A massless particle in a cored Dehnen halo: local-energy bounds for a nonlocal operator

In the continuum in three dimensions (ħ = c = 1), H = |p| + V(r), where |p| = √(−∇²) and V = −3(1 + 2r)/(1 + r)². Bound the lowest level E for ℓ = 0, ℓ = 1 and ℓ = 3. Gaps are relative to the binding energy.

Bounds are rounded outwards (lower ones down, upper ones up). Gaps come from the printed numbers.

Dividing out r^ℓ turns each sector into the radial problem in D = 3 + 2ℓ dimensions. The kernel of |p| is negative off the diagonal, so Barta's inequality survives: E ≥ inf L, with L = V + (|p|ψ)/ψ, for any positive ψ. Take ψ = z^h Q(z), with z = a²/(a² + r²), h = (D + 1)/2 and a polynomial Q. Since z^h is the Poisson kernel, |p| acts on it by a derivative in a, and further derivatives give |p|z^(h+j) = z^h Tⱼ(z)/a, with T₀ = 2hz − 1 and Tⱼ₊₁ = Tⱼ + [Tⱼ/2 − (1 − z)(hTⱼ + zTⱼ′)]/(h + j). For each number of terms, a is chosen anew and linear programs choose Q, which is rounded to integers, and interval arithmetic proves each infimum. The tables show L at a few radii, the Ritz upper bound from the same functions, and the gap between the two bounds.

For ℓ = 0, D = 3, and the recursion starts with T₀ = −1 + 4z, T₁ = −1/4 − 2z + 6z², T₂ = −1/8 − z/2 − 3z² + 8z³ and T₃ = −5/64 − z/4 − 3z²/4 − 4z³ + 10z⁴.
- a = 1.5 and Q = 1 give L = V + (−2 + 8z)/3 ≥ −1.45, tightest at r ≈ 3.0. This ψ has ⟨|p|⟩ = 1 and ⟨V⟩ ≈ −2.13999.
- a = 2 and Q = 5 + 4z give L = V + (−3 + 6z + 12z²)/Q ≥ −1.34, tightest at r ≈ 0 and 3.3.
- a = 1.5 and Q = 13 − 16z + 8z² give L = V + (−20 + 160z − 240z² + 128z³)/(3Q) ≥ −1.203, tightest at r ≈ 0.84 and 3.3.
- a = 1.5 and Q = 41 − 61z + 47z² − 12z³ give L = V + (−491 + 4248z − 7968z² + 6784z³ − 1920z⁴)/(24Q) ≥ −1.19, tightest at r ≈ 1.1.
- a = 1.5 and Q = 464 − 772z + 657z² + z³ − 395z⁴ + 204z⁵ give L ≥ −1.1797, tightest at r ≈ 0.68 and 2.7.
terms | L(0.3) | L(0.8) | L(1.5) | L(4) | L(8) | lower | upper | gap | lower bound's time
1 | −0.94 | −1.00 | −1.25 | −1.42 | −1.21 | −1.45 | −1.139 | 26% | 5 ms
2 | −1.23 | −1.09 | −1.16 | −1.31 | −1.13 | −1.34 | −1.174 | 14% | 90 ms
3 | −1.128 | −1.202 | −1.158 | −1.190 | −1.026 | −1.203 | −1.1755 | 2.3% | 0.1 s
4 | −1.143 | −1.176 | −1.179 | −1.173 | −1.010 | −1.19 | −1.1755 | 1.2% | 0.1 s
6 | −1.1668 | −1.1790 | −1.1791 | −1.1587 | −0.997 | −1.1797 | −1.17569 | 0.34% | 0.2 s
With up to eight terms Ritz reaches −1.17578, which leaves a gap of 0.33% of the binding energy, itself about 1.18.

For ℓ = 1, D = 5, and the recursion starts with T₀ = −1 + 6z, T₁ = −1/6 − 2z + 8z², T₂ = −1/16 − 3z/8 − 3z² + 10z³ and T₃ = −1/32 − 3z/20 − 3z²/5 − 4z³ + 12z⁴.
- a = 2.5 and Q = 1 give L = V + (−2 + 12z)/5 ≥ −1, tightest at r = 0. This ψ has ⟨|p|⟩ = 1 and ⟨V⟩ ≈ −1.64526.
- a = 2.5 and Q = 2 + z give L = V + (−13 + 60z + 48z²)/(15Q) ≥ −0.9, tightest at r ≈ 0 and 5.6.
- a = 2.5 and Q = 9 − 15z + 10z² give L = V + (−57 + 642z − 1200z² + 800z³)/(20Q) ≥ −0.695, tightest at r ≈ 1.9 and 6.5.
- a = 2.5 and Q = 303 − 775z + 1096z² − 611z³ − 124z⁴ + 215z⁵ give L ≥ −0.6672, tightest at r ≈ 1.5, 2.7 and 5.7.
- With four terms the search removed under 15% of the error, so no bound is listed.
terms | L(0.5) | L(1.5) | L(3) | L(6) | L(15) | lower | upper | gap | lower bound's time
1 | −0.759 | −0.555 | −0.729 | −0.841 | −0.698 | −1 | −0.6452 | 54% | 5 ms
2 | −0.662 | −0.529 | −0.769 | −0.891 | −0.736 | −0.9 | −0.6570 | 37% | 0.1 s
3 | −0.547 | −0.672 | −0.655 | −0.694 | −0.599 | −0.695 | −0.6629 | 4.8% | 0.1 s
6 | −0.5861 | −0.6668 | −0.6667 | −0.6669 | −0.5719 | −0.6672 | −0.66319 | 0.60% | 0.2 s
With up to eight terms Ritz reaches −0.66320, which leaves a gap of 0.60% of the binding energy, itself about 0.663.

For ℓ = 3, D = 9, and the recursion starts with T₀ = −1 + 10z, T₁ = −1/10 − 2z + 12z², T₂ = −1/40 − z/4 − 3z² + 14z³ and T₃ = −1/112 − z/14 − 3z²/7 − 4z³ + 16z⁴.
- a = 4 and Q = 1 give L = V + (−1 + 10z)/4 ≥ −0.75, tightest at r = 0. This ψ has ⟨|p|⟩ = 9/8 and ⟨V⟩ ≈ −1.1815.
- a = 4 and Q = 1 + 2z give L = V + (−3 + 15z + 60z²)/(10Q) ≥ −0.6, tightest at r = 0.
- a = 4 and Q = 1 − 3z + 3z² give L = V + (−31 + 610z − 1800z² + 1680z³)/(160Q) ≥ −0.36, tightest at r ≈ 18.
- a = 5 and Q = 32 − 237z + 738z² − 1112z³ + 784z⁴ − 196z⁵ give L ≥ −0.228, tightest at r ≈ 0, 3.3, 6.7 and 27.
- With four terms the search removed under 15% of the error, so no bound is listed.
terms | L(1.5) | L(4) | L(8) | L(20) | L(40) | lower | upper | gap | lower bound's time
1 | 0.022 | −0.080 | −0.380 | −0.433 | −0.370 | −0.75 | −0.0565 | 450% | 5 ms
2 | 0.124 | −0.105 | −0.458 | −0.496 | −0.424 | −0.6 | −0.1019 | 323% | 90 ms
3 | 0.414 | −0.230 | −0.240 | −0.350 | −0.306 | −0.36 | −0.1279 | 151% | 0.2 s
6 | 0.393 | −0.138 | −0.181 | −0.216 | −0.216 | −0.228 | −0.1530 | 49% | 0.5 s
With up to eight terms Ritz reaches −0.1538, which leaves a gap of 48% of the binding energy, itself about 0.154.

The step from ℓ = 0 to ℓ = 1 is between 0.5085 and 0.5165.